Bosons with pair hopping on the zigzag chain at filling 1

Each site of the infinite zigzag chain (short bonds join i to i + 1, and long bonds i to i + 2) holds any number of bosons, n = b†b. A site has 2 short bonds and 2 long bonds.
H = −Σ_short K_ij − ¼ Σ_long K_ij + Σ u_i, with K_ij = b_i†b_j + (2/3)b_i†²b_j² + h.c. and u = 4n(n − 1).
Bound e, the lowest energy per site at mean density ⟨n⟩ = 1.

Bounds and percentage ranges are rounded outwards (lower ends down, upper ends up), and the tail's coefficients down. Gaps and other percentages come from the printed numbers.

Anderson's bound writes H as a sum of overlapping cluster Hamiltonians h, each at least its lowest level. Single bonds need no chemical potential here. Each h conserves N = Σ n, so small N can be diagonalized (levels at or near the minimum are rounded down, to certified floors). For the tail of large N, h is bounded by a sum of one-site floors, since K_ij ≤ κ_i + κ_j with κ = (1/3)n + (2/3)n².
A short bond has h = −K₁₂ + 0.4(u₁ + u₂). On |1, 1⟩, |2, 0⟩ (symmetrized) it is [0, −2; −2, 28/15]. For N = 0…2 the lowest levels are 0, −1, −1.2738. For whole n the floor is (14/15)n² − (29/15)n ≥ n − 32/15 on each end, so h ≥ N − 64/15, which is at least −1.2667 from N = 3 on.
A long bond has 1/4 times the h of a short bond.
So e ≥ −1.2738 − 0.3185 ≥ −1.593.

For the star of bonds around a site, let h be 0.57u − 0.87n at the centre, plus the mean of 0.37u − 0.27n − K over its 2 short neighbours, plus the mean of 0.06u + 0.08n − 0.25K over its 2 long neighbours. For N = 0…8 the lowest levels are 0, −1.316, −1.867, −2.123, −2.194, −2.1982, −2.115, −1.953, −1.715, and none is below −1.398 from there to N = 15. For whole n the floor is (217/150)n² − (107/30)n ≥ 0.3n − 2.42 on the centre, (61/150)n² − (25/24)n ≥ 0.3n − 317/300 on each of 2 tips and (11/300)n² − (73/600)n ≥ 0.3n − 1.21 on each of 2 tips, so h ≥ 0.3N − 6.9534, which is at least −2.1534 from N = 16 on. The stars add up to H with u replaced by u − 1.06n, so e ≥ 1.06 − 2.1982 ≥ −1.139.

Trial states bound e from above. The best Gutzwiller product of one-site states that was found has probabilities P(0), P(1), … ≈ 0.217, 0.597, 0.159, 0.025, 0.002, <0.001, … with |⟨b⟩| = 0.92. From its unrounded amplitudes, on-site energy 2.0015 and hopping −2.8039 give e ≤ −0.802. Products of clusters of 2 sites, holding 1/2 of the short bonds, give −0.849. Matrix-product states of bond dimension 2, 4, 8 and 12 give −0.947, −0.991, −0.997 and −0.998.

In the table, a cluster's bonds first have equal weights within a class, each with its share of its ends. Then each u, n and bond gets its own weight. The chemical potential is optimized for every entry. Sectors up to the listed N (lower for a row's smaller clusters) are certified one by one, on symmetric states, which hold the lowest level by Perron–Frobenius. A double star is a bond and every bond that touches it. A star's rim is the bonds among its tips. 'With all neighbours' adds every adjacent site, and all bonds among them. An asterisk means that the tail's floor is reached, so a higher N could do better. Gaps from the reweighted bounds to −0.998 are relative to T = 2.67, the size of the hopping energy in the matrix-product state.
clusters | sites | N ≤ | states in the largest sector | e ≥ (equal) | e ≥ (reweighted) | gap | seconds
bonds | 2, 2 | 24 | 13 | −1.593 | −1.593 | 22% | 0.1
triangles | 3 | 6 | 16 | −1.326 | −1.323 | 12% | 0.08
two triangles on one bond | 4 | 8 | 85 | −1.206 | −1.193 | 7.3% | 0.1
stars | 5 | 19 | 2640 | −1.157 | −1.138 | 5.2% | 2
stars with their rims | 5 | 11 | 693 | −1.147 | −1.126 | 4.8% | 0.7
6 consecutive sites | 6 | 17 | 13167 | −1.114 | −1.089 | 3.4% | 6
double stars | 6, 7 | 19 | 88660 | −1.100 | −1.068* | 2.6% | 79
triangles with all neighbours | 7 | 19 | 88660 | −1.093 | −1.066 | 2.5% | 70
bonds with all neighbours | 6, 7 | 19 | 88660 | −1.102 | −1.066 | 2.5% | 95
8 consecutive sites | 8 | 17 | 173052 | −1.078* | −1.053* | 2.1% | 160

For the 8 consecutive sites, leaving the weights of n, of u or of the bonds unoptimized gives −1.065, −1.077 or −1.076. With all weights free, also making equivalent sites agree on every P(n) up to n = 4 gives −1.052. Thus −1.052 ≤ e ≤ −0.998, and the Gutzwiller bound is too high by 7.3% to 9.4% of T.

With the hopping scaled by s, using reweighted stars with their rims:
s | e ≥ | Gutzwiller e ≤ | its largest |⟨b⟩|
1/4 | −0.039 (limited by the tail) | 0.000 | 0
1/2 | −0.189 | 0.000 | 0
3/4 | −0.540 | −0.209 | 0.78
5/4 | −1.869 | −1.573 | 0.97
As e is concave in s, the true hopping energy at s = 1 is at least (−1.869 + 0.998)/0.25 = −3.484 and at most (−0.998 + 0.54)/0.25 = −1.832.